Boundary terms in a cluster bound for the two-orbital Hubbard model on the square lattice of columnar dimers at n = 2

Spin-½ electrons move on an infinite two-dimensional lattice with sites A and B in each cell. Each site i also has a second orbital, labelled i′. Each cell's bonds, with the far end's cell offset in brackets, are of three types:
  α (dimers): A–B, with t = 1, t′ = 0.5
  β (between dimers): B–A(1,0), with t = 0.7, t′ = 0.35
  γ (between dimers): A–A(0,1), B–B(0,1), with t = 0.7, t′ = 0.35
Each site has four bonds.

  H = Σ_bonds [−t T_ij − t′ T_i′j′] + Σ_sites [(U/2) q_i² + (U₂/2) q_i′² + U′ q_i q_i′],

with T_ij = Σ_σ (c†_iσ c_jσ + h.c.) and q_i = n_i − 1. Here U = 4, U₂ = 4 and U′ = 4. There are n = 2 electrons per site, or 4 per cell, and e is the ground-state energy per site.

Take the clusters I = A00 B00 A01 and II = A00 B00 A10, with sites numbered 1 to 3 in that order. Sites are named by position, so B10 is site B of cell (1,0). Which equalities between the means of equivalent operators raise their lower bound on e most, starting from equal weights?

Bounds are rounded outwards (lower ones down, upper ones up). Gaps and percentages come from the printed numbers.

Averaging a ground state over the lattice's symmetries keeps its energy and gives equivalent terms equal means. All sites are equivalent. So if a cluster operator h has the same total coefficient, for each type of term, as one cell of H, then 2e = ⟨h⟩, which is at least the lowest level λ of h over all sectors of particle number and Sᶻ. Particle–hole symmetry makes a chemical potential unnecessary. A cluster's means refer to the lowest state of h, or to a mixture if there are several. Cluster I has the bonds α 12, γ 13. Cluster II has the bonds α 12, β 23. Equal weights on all their symmetric copies give
  h on I = −(2/3) T_12 − (1/3) T_1′2′ − 1.4 T_13 − 0.7 T_1′3′ + (8/9)(q_1² + q_1′² + q_2² + q_2′² + q_3² + q_3′²) + (16/9)(q_1 q_1′ + q_2 q_2′ + q_3 q_3′),
  h on II = −(1/3) T_12 − (1/6) T_1′2′ − 0.7 T_23 − 0.35 T_2′3′ + (4/9)(q_1² + q_1′² + q_2² + q_2′² + q_3² + q_3′²) + (8/9)(q_1 q_1′ + q_2 q_2′ + q_3 q_3′),
and, adding the two λ, e ≥ −2.4674. The largest sector has 400 states. Some of the means that should agree are (uncertified)
  q_1² in I 0.434, q_2² in I 0.078, q_3² in I 0.423, q_1² in II 0.078, q_2² in II 0.434, q_3² in II 0.423;
  q_1′² in I 0.368, q_2′² in I 0.044, q_3′² in I 0.359, q_1′² in II 0.044, q_2′² in II 0.368, q_3′² in II 0.359;
  q_1 q_1′ in I −0.151, q_2 q_2′ in I −0.008, q_3 q_3′ in I −0.156, q_1 q_1′ in II −0.008, q_2 q_2′ in II −0.151, q_3 q_3′ in II −0.156.

Upper bounds come from trial states. Uncorrelated sites, filled at random so as to minimize just the on-site terms, have energy 0. A Hartree–Fock state in a doubled cell (local spins up to 0.46 per orbital, hardly any net spin) gives e ≤ −0.6789. Separate strips holding 3/4 of the bonds, in matrix-product states of bond dimension 120, give e ≤ −0.7258. A gap is the distance from a lower bound to −0.7258, relative to the energy 0.7258 gained over the uncorrelated sites.

If operators F and G are equivalent in the lattice, a multiple of F − G may be added to h, and the best one forces ⟨F⟩ = ⟨G⟩. We write X_ij = Σ_σ (c†_iσ c_jσ + h.c.)(n_i,−σ − ½). For the five types of operator whose means disagree most, among simple ones on up to three orbitals, imposing just the most violated relation gives
  q_1² in I − q_2² in I, with mean 0.356: e ≥ −2.4669;
  q_1′² in I − q_1′² in II, with mean 0.324: e ≥ −2.4672;
  X_23 in I − X_32 in I, with mean 0.192: e ≥ −2.4668;
  q_1² q_1′² in I − q_2² q_2′² in I, with mean 0.184: e ≥ −2.4671;
  q_2′² T_12 in II − q_2′² T_12 in I, with mean 0.170: e ≥ −2.4669.
Each step below makes such trials and keeps the best, reoptimizing all coefficients. An arrow is a translation, and ~ another symmetry.
step | F | G | their sites | ⟨F⟩, ⟨G⟩ before | both after | lower bound | its rise as a share of the starting gap
1 | X_23 in I | X_32 in I | B00 A01 ~ A01 B00 | 0.221, 0.029 | −0.007 | −2.4668 | 0.03%
2 | q_2′² in I | q_1′² in II | B00 ~ A00 | 0.494, 0.044 | 0.492 | −2.4664 | 0.02%
3 | q_2′ T_23 in I | q_3′ T_23 in I | B00 A01 ~ A01 B00 | 0.218, 0.007 | 0.095 | −2.4411 | 1.5%
4 | q_2 T_2′3′ in I | q_3 T_2′3′ in I | B00 A01 ~ A01 B00 | 0.205, −0.008 | 0.032 | −2.4255 | 0.9%
5 | q_1² in I | q_2² in I | A00 ~ B00 | 0.440, 0.288 | 0.434 | −2.4231 | 0.1%
6 | q_1 q_1′ in I | q_2 q_2′ in I | A00 ~ B00 | −0.147, −0.402 | −0.161 | −2.3721 | 2.9%
7 | q_1′² in I | q_1′² in II | A00 → A00 | 0.398, 0.197 | 0.336 | −2.3078 | 3.7%
8 | X_2′3′ in I | X_3′2′ in I | B00 A01 ~ A01 B00 | 0.121, −0.041 | 0.006 | −2.2966 | 0.6%
9 | q_2 q_2′ in II | q_1 q_1′ in II | B00 ~ A00 | −0.154, −0.312 | −0.223 | −2.2825 | 0.8%

At step 7 the largest mismatch, 0.217 between P_11′ in II and P_22′ in I (with P_ij = c†_i↑ c†_i↓ c_j↓ c_j↑ + h.c.), would have gained almost nothing, against 0.0643 for the one kept. Steps 1, 3, 4 and 8 bring in operators that h did not contain. Rounded to three decimals, the final certificate adds to h
  0.329(X_23 in I − X_32 in I) − 0.713(q_2′² in I − q_1′² in II) + 0.333(q_2′ T_23 in I − q_3′ T_23 in I) + 0.226(q_2 T_2′3′ in I − q_3 T_2′3′ in I) + 0.7(q_1² in I − q_2² in I) + 1.425(q_1 q_1′ in I − q_2 q_2′ in I) + 1.037(q_1′² in I − q_1′² in II) + 0.315(X_2′3′ in I − X_3′2′ in I) + 0.337(q_2 q_2′ in II − q_1 q_1′ in II).
With 0, 1, 2, … electrons the lowest levels are about 10.99, 5.43, 1.39, −1.20, −2.841, −2.841, −2.841, −2.841, −2.841, −1.20, 1.39, 5.43, 10.99 on I; 5.01, 2.73, 0.82, −0.24, −1.08, −1.63, −1.724, −1.63, −1.08, −0.24, 0.82, 2.73, 5.01 on II. The proved minima give e ≥ [−2.8413 − 1.7242]/2 ≥ −2.2828. A separate certificate, not shown, has less rounded coefficients, and its own minima over all particle numbers give −2.2825.

Optimizing the weights of H's terms imposes 17 relations and gives −2.2555. Whole families (on any orbitals, primed or not), with S_i the spin at i, Y_ij = Σ_σ (c†_iσ c_jσ + h.c.)(n_i,−σ − n_j,−σ)², S_ij = ½ c†_i σ c_j + h.c. (σ being the Pauli matrices) and R_kij = c†_k↑ c†_k↓ (c_i↓ c_j↑ + c_j↓ c_i↑) + h.c., add to that:
family | more relations | lower bound | share of that gap closed
+ q_k T_ij | 16 | −2.2441 | 0.7%
+ X_ij | 14 | −2.2496 | 0.4%
+ q_k² S_i·S_j | 36 | −2.2535 | 0.1%
+ the families on up to two orbitals together | 73 | −2.2480 | 0.5%
The single families' largest mismatches at the optimized weights are q_2′ T_23 in I 0.102 against q_3′ T_23 in I −0.026; X_2′3′ in I 0.069 against X_3′2′ in I −0.023; q_2² S_1·S_1′ in II 0.047 against q_2² S_1·S_1′ in I −0.0002.
The families q_i² q_j², q_i q_j, q_k² T_ij, T_ij, S_i·S_j, P_ij, Y_ij, S_k·S_ij and R_kij, with 111 relations in all, gain next to nothing alone and have no row.

The gap 1.5222 of the bound −2.2480 splits among the terms of H by the difference of their uncertified means:
term | coefficient per site | mean in the bound | in the best trial state | part of the gap
q_i² | 2 | 0.4354 | 0.3490 | −0.173
q_i′² | 2 | 0.3744 | 0.3064 | −0.136
q_i q_i′ | 4 | −0.1932 | −0.2270 | −0.135
T_ij on α bonds | −0.5 | 0.7368 | 1.2534 | −0.258
T_i′j′ on α bonds | −0.25 | 0.6246 | 1.1785 | −0.138
T_ij on β bonds | −0.35 | 1.6468 | 0.0000 | 0.576
T_i′j′ on β bonds | −0.175 | 1.6083 | 0.0000 | 0.281
T_ij on γ bonds | −0.7 | 1.6455 | 0.2266 | 0.993
T_i′j′ on γ bonds | −0.35 | 1.6022 | 0.1390 | 0.512

Result: −2.2441 ≤ e ≤ −0.7258, a gap of 209%. The lower bound comes from adding the family q_k T_ij, by a separate certificate that is not shown. The best mean-field energy found, −0.6789, is too high by 0.0469 to 1.5652.